Weighted clusters for a compass–Heisenberg-type model on the trillium lattice, K = (1, 1), J = 0.5

Spins 1/2 with Pauli matrices σ = (X, Y, Z) sit on the infinite trillium lattice (a chiral cubic net with three triangles at each site). Its 3D cell has four sites (A1 to A4), and A4(0,0,−1) is A4 shifted by (0,0,−1) cells. Each cell's twelve bonds form two symmetry classes:
class 1, K₁ = 1: x-bonds A1–A4, A1–A4(0,0,−1), A2–A3, A2–A3(0,0,1) (making chains)
class 2, K₂ = 1: y-bonds A1–A2, A1–A2(0,−1,0), A1–A3, A1–A3(1,0,0), A2–A4(0,1,0), A2–A4(−1,1,0), A3–A4(−1,0,−1), A3–A4(−1,1,−1) (making a connected net)
H = Σ K σᵞᵢσᵞⱼ + J Σ σᵢ·σⱼ counts each bond once, with J = 0.5. Here γ is the bond's own axis. Bound the ground-state energy per site, e.

Bounds are rounded outwards (lower ones down, upper ones up). Unless stated otherwise, gaps and percentages come from the printed numbers.

Let k₁, k₂ be the means of ⟨σᵞσᵞ⟩ over each class and c₁, c₂ those of ⟨σ·σ⟩ over each class. Then e = k₁ + 2k₂ + 0.5 c₁ + c₂. One bond is diagonal in Bell states, with levels −2.5, −0.5, 1.5, 1.5. Term by term, e ≥ −3 × 2.5 = −7.5000.

Any state bounds e from above. These repeat a unit along the given cell vectors, perhaps with commuting or disjoint gates on top, so that interval arithmetic can evaluate them on the infinite lattice.
optimized unit | repeated by | e ≤
four unentangled spins | (1,0,0) (0,1,0) (0,0,1) | −2.5 + 10⁻⁶
four spins with 12 commuting gates exp(−iθSᶻSᶻ), one a bond, in local axes | (1,0,0) (0,1,0) (0,0,1) | −2.6647
one 16-site cluster | (1,0,1) (1,0,−1) (0,2,1) | −2.6024
one 16-site cluster joined by four 4-site gates | (1,0,1) (1,0,−1) (0,2,1) | −2.6484

For Anderson's cluster bound, spread one cell's total couplings, 4 for k₁, 8 for k₂, 2 for c₁ and 4 for c₂, over the matching terms in a cluster, to make an operator W. Averaged over its symmetry copies, ⟨W⟩ = 4e in the ground state, so e ≥ λ/4 for its lowest eigenvalue λ. The weights can be tuned, and other terms added with weights that cancel over equivalent places, since neither changes that average. These are five of 46 clusters tried with tuned weights, each the best trade-off of bound and simplicity in its size range, except V, picked as a weaker contrast:
I, a class-2 bond with three of its nine neighbours: A1, A2, A3, A4, A2(0,−1,0)
II, A1 with its six neighbours: A1, A2(0,−1,0), A3(1,0,0), A4, A4(0,0,−1), A2, A3
III, A1 with its six neighbours and two further sites: A1, A2(0,−1,0), A3(1,0,0), A4, A4(0,0,−1), A2, A3, A4(−1,0,0), A4(0,1,−1)
IV, a triangle with eight of its twelve neighbours: A1, A2, A3, A1(−1,0,0), A1(0,1,0), A4(0,1,0), A4(−1,0,−1), A2(0,−1,0), A3(1,0,0), A4, A4(0,0,−1)
V, a class-1 bond with seven of its nine neighbours and two further sites: A1, A4, A2(0,−1,0), A3(1,0,0), A3(1,0,1), A1(0,0,1), A4(0,0,−1), A2, A2(1,−1,0), A3(0,0,1), A3(1,−1,0)

The table has certified lower bounds on e, with the number of free weights in brackets. The gap is from a row's best bound to the best trial state's energy, relative to that energy's magnitude, 2.6647.
cluster | sites | bonds by class | equal weights | tuned weights | added pair terms | added four-site terms | gap | seconds
I | 5 | 2+4 | −3.0028 | −2.8904 (8) | −2.8524 (16) | none free | 7.0% | 0.1
II | 7 | 3+6 | −2.9775 | −2.7966 (6) | −2.7652 (12) | none free | 3.8% | 0.3
III | 9 | 3+8 | −3.4861 | −2.7854 (8) | −2.7344 (28) | not run | 2.6% | 1
IV | 11 | 5+10 | −2.9290 | −2.7622 (12) | −2.7227 (48) | not run | 2.2% | 11
V | 11 | 5+10 | −3.2949 | −2.8913 (12) | −2.8000 (48) | not run | 5.1% | 12
On IV, tuned weights close 63% of the gap from −2.9290 and added pair terms 15%. The 9 sites of III beat the 11 of V by 0.0656.

Number the sites of IV from 1 to 11. Each row's terms share its weight evenly.
for | terms | equal weight | mean in a ground state of that W | tuned weight
k₁ | 1–10, 1–11 | 1.6 | −0.130 | 2.07
k₁ | 2–3 | 0.8 | −0.112 | 1.48
k₁ | 4–7, 5–6 | 1.6 | −0.259 | 0.45
k₂ | 1–2, 1–3 | 1.6 | −0.861 | 6.59
k₂ | 1–8, 1–9 | 1.6 | −0.691 | −0.76
k₂ | 2–5, 3–4 | 1.6 | −0.885 | 0.89
k₂ | 2–6, 3–7 | 1.6 | −0.885 | 0.89
k₂ | 8–10, 9–11 | 1.6 | −0.983 | 0.39
c₁ | 1–10, 1–11 | 0.8 | 0.707 | 0.23
c₁ | 2–3 | 0.4 | 0.752 | 1.17
c₁ | 4–7, 5–6 | 0.8 | 1.000 | 0.6
c₂ | 1–2, 1–3 | 0.8 | −1.185 | 1.38
c₂ | 1–8, 1–9 | 0.8 | −0.760 | 1.35
c₂ | 2–5, 3–4 | 0.8 | −1.470 | 0.53
c₂ | 2–6, 3–7 | 0.8 | −1.470 | 0.53
c₂ | 8–10, 9–11 | 0.8 | −2.345 | 0.21
Equal weights let c₂ be −2.345 on 8–10 but −0.760 on the equivalent 1–8. Tuning gives these two terms the weights 0.11 and 0.68, and both means become −1.208 in a mixture of the tuned W's lowest states. With these rounded weights, interval Cholesky factorization proves W ≥ −11.0497, so e ≥ −2.7625. The table's −2.7622 comes from a separate certificate, with the weights tuned to seven decimals.

That optimum still tells apart operators that the lattice makes equivalent. Added terms equalize the sets (a), (b) and (c) in turn, each the best of up to four tried, using five of the 36 further free weights.
set | added terms | mean just before its turn | weight
(a) | Y₂Y₄, Y₃Y₅ | −0.804 | 0.005
(a) | Y₂Y₁₀, Y₃Y₁₁ | −0.754 | 0.775
(a) | Y₄Y₈, Y₅Y₉ | −0.830 | −0.78
(b) | X₇X₈, X₆X₉ | −0.018 | −0.144
(b) | X₈X₁₁, X₉X₁₀ | 0.185 | 0.144
(c) | X₂X₄, X₃X₅ | 0.072 | 0.236
(c) | X₂X₁₀, X₃X₁₁ | 0.030 | −0.05
(c) | X₄X₈, X₅X₉ | −0.068 | −0.186
The 16 earlier weights are now 2.053, 1.605, 0.342, 6.46, −0.313, 1.344, 0.601, −0.092, 0.341, 1.188, 0.471, 1.428, 1.312, 0.489, 0.558, 0.213. With this rounding, W ≥ −10.9969, so e ≥ −2.7493, a gain of 0.0132. With unrounded weights, the three steps bring 51%, 21% and 28% of the gain. The table's −2.7227 comes from a separate certificate, with all 48 free weights tuned to seven decimals.

The best lower bound is the table's entry for IV with added pair terms, whose certificate isn't printed. So −2.7227 ≤ e ≤ −2.6647, which is 0.1647 to 0.2227 below the unentangled state's −2.5. Diagonalizing 16 sites with periods (1,1,0) (1,−1,1) (1,−1,−1) gives an uncertified −2.6635, which the upper bound rules out for the infinite lattice.
uncertified mean | optimum of cluster IV | best trial state | difference × coefficient in e
k₁ | −0.1555 | −0.0791 | 0.0764
k₂ | −0.8753 | −0.9427 | −0.1348
c₁ | 0.7633 | 0.9501 | 0.0934
c₂ | −1.1980 | −1.1753 | 0.0227
The last column adds up to 0.0577, which differs from cluster IV's gap of 0.0580 owing to rounding.

Retuning cluster IV, without added terms, at other values of J gives these bounds, beside its uncertified means:
J | e ≥ | k₁ | k₂ | c₁ | c₂
−0.1 | −1.9958 | −0.18 | −0.94 | 0.96 | −0.85
0.1 | −2.1850 | −0.18 | −0.95 | 0.94 | −1.03
0.3 | −2.4418 | −0.18 | −0.92 | 0.86 | −1.15
0.7 | −3.1415 | −0.24 | −0.74 | 0.38 | −1.20
0.9 | −3.5712 | −0.31 | −0.61 | −0.09 | −1.09
1.3 | −4.5347 | −0.42 | −0.44 | −0.71 | −0.89
Used as a trial state at another J, the original ground state has energy e + (c₁ + 2c₂)(J − 0.5), which can't be below that row's bound. Since e ≤ −2.6647, J = 0.9 gives c₁ + 2c₂ ≥ (−3.5712 + 2.6647)/0.4 ≥ −2.267 and J = 0.1 gives c₁ + 2c₂ ≤ (−2.1850 + 2.6647)/(−0.4) ≤ −1.199.